Frustrating spins 1 and 3/2 on an 8-site fragment of the triangular lattice

Sites 1, 2, 4, 5 have spin s = 3/2; sites 3, 6, 7, 8 have spin s = 1. H = Σ J Sᵢ·Sⱼ over 10 bonds:
J = 4 on 1–2, 2–4, 4–5
J = 1 on 3–4, 5–6, 6–7, 6–8
J = x on 2–3, 5–7, 7–8
As x rises from 0, bound the first point x* at which the ground state's total spin changes.

Bounds are rounded outwards (lower ones down, upper ones up), and the intercepts and slopes of the states' lines are rounded up. Percentages come from the printed bounds.

Write H = A + xB. For x ≤ 0, Lieb–Mattis applies to the sublattices {1,4,6} and {2,3,5,7,8}, of spins 2×3/2 + 1 = 4 and 2×3/2 + 3×1 = 6, so S = 2. Let E be the lowest energy with S = 2, and F that of the other 10 sectors. Certified diagonalization (0.5 s) gives, at x = 0:
S | multiplets | energy ≥ | slope ⟨B⟩ ≤
0 | 168 | −40.280 | 1.386
1 | 451 | −40.815 | 2.342
2 | 601 | −41.380 | 3.231
3 | 598 | −39.626 | 2.647
4 | 482 | −36.889 | 2.276
5 | 322 | −33.053 | 2.114
The 5 sectors left out have energy ≥ −27.575.

Split B into solvable pieces, with S(…) summing spins:
  S₇·S(5,8) ≥ −1×(5/2 + 1) = −3.5
  S₂·S₃ ≥ −1×(3/2 + 1) = −2.5
So B ≥ −3.5 − 2.5 = −6. By Weyl, F ≥ −40.815 − 6x while E's state at x = 0 gives E ≤ −41.379 + 3.231x, so x* ≥ 0.564/9.231 ≥ 0.0610.

E and F are concave, so they lie above their chords and below their states' lines ⟨A⟩ + x⟨B⟩. The spin holds while one of E's lines is under F's chords, and has changed once one of F's lines is under E's chords. A coarse scan first finds the spin changed at x = 0.5, so start there.
x = 0.5: E ≥ −39.962 with line −40.954 + 1.987x, and F ≥ −40.291 (S = 1) with line −40.269 − 0.04x.
  −41.379 + 3.231x minus F's chord is −0.564 at 0 and 0.5275 at 0.5, so x* ≥ 0.5×0.564/1.0915 ≥ 0.25.
  −40.269 − 0.04x minus E's chord is 1.111 at 0 and −0.327 at 0.5, so x* ≤ 0.5×1.111/1.438 ≤ 0.39.
x = 0.3: E ≥ −40.462 with line −41.309 + 2.827x, and F ≥ −40.336 (S = 1) with line −40.507 + 0.573x.
  [0, 0.3] is safe: at worst, at 0.3, −40.460 < −40.336.
  −41.309 + 2.827x minus F's chord is −0.1249 at 0.3 and 0.3955 at 0.5, so x* ≥ 0.3 + 0.2×0.1249/0.5204 ≥ 0.348.
  −40.507 + 0.573x minus E's chord is 0.1269 at 0.3 and −0.2585 at 0.5, so x* ≤ 0.3 + 0.2×0.1269/0.3854 ≤ 0.366.
x = 0.37: E ≥ −40.2694 with line −41.2472 + 2.643x, and F ≥ −40.3058 (S = 1) with line −40.4158 + 0.2974x.
  −41.2472 + 2.643x minus F's chord is −0.1183 at 0.3 and 0.03651 at 0.37, so x* ≥ 0.3 + 0.07×0.1183/0.15481 ≥ 0.3534.
  −40.4158 + 0.2974x minus E's chord is 0.13542 at 0.3 and −0.036362 at 0.37, so x* ≤ 0.3 + 0.07×0.13542/0.171782 ≤ 0.3552.
x = 0.354: E ≥ −40.3121 with line −41.2646 + 2.6911x, and F ≥ −40.311 (S = 1) with line −40.4347 + 0.3496x.
  [0.3, 0.354] is safe: at worst, at 0.354, −40.3119 < −40.3110.
  −41.2646 + 2.6911x minus F's chord is −0.0009506 at 0.354 and 0.036907 at 0.37, so x* ≥ 0.354 + 0.016×0.0009506/0.0378576 ≥ 0.3544.
  −40.4347 + 0.3496x minus E's chord is 0.0011584 at 0.354 and −0.035948 at 0.37, so x* ≤ 0.354 + 0.016×0.0011584/0.0371064 ≤ 0.3545.

So 0.3544 ≤ x* ≤ 0.3545. The width is 0.028% of the lower end, and Weyl's bound reached 17% of that end. To first order in x, S = 0 would cross at (−40.28 + 41.38)/(3.231 − 1.386) ≈ 0.596. Classical spins start to cant near 0.286. Further diagonalization finds a ground state with S = 1 at x = 0.356 and 0.5; S = 0 at x = 1; S = 2 at x = 1.5, 2, 3, 5 and 10.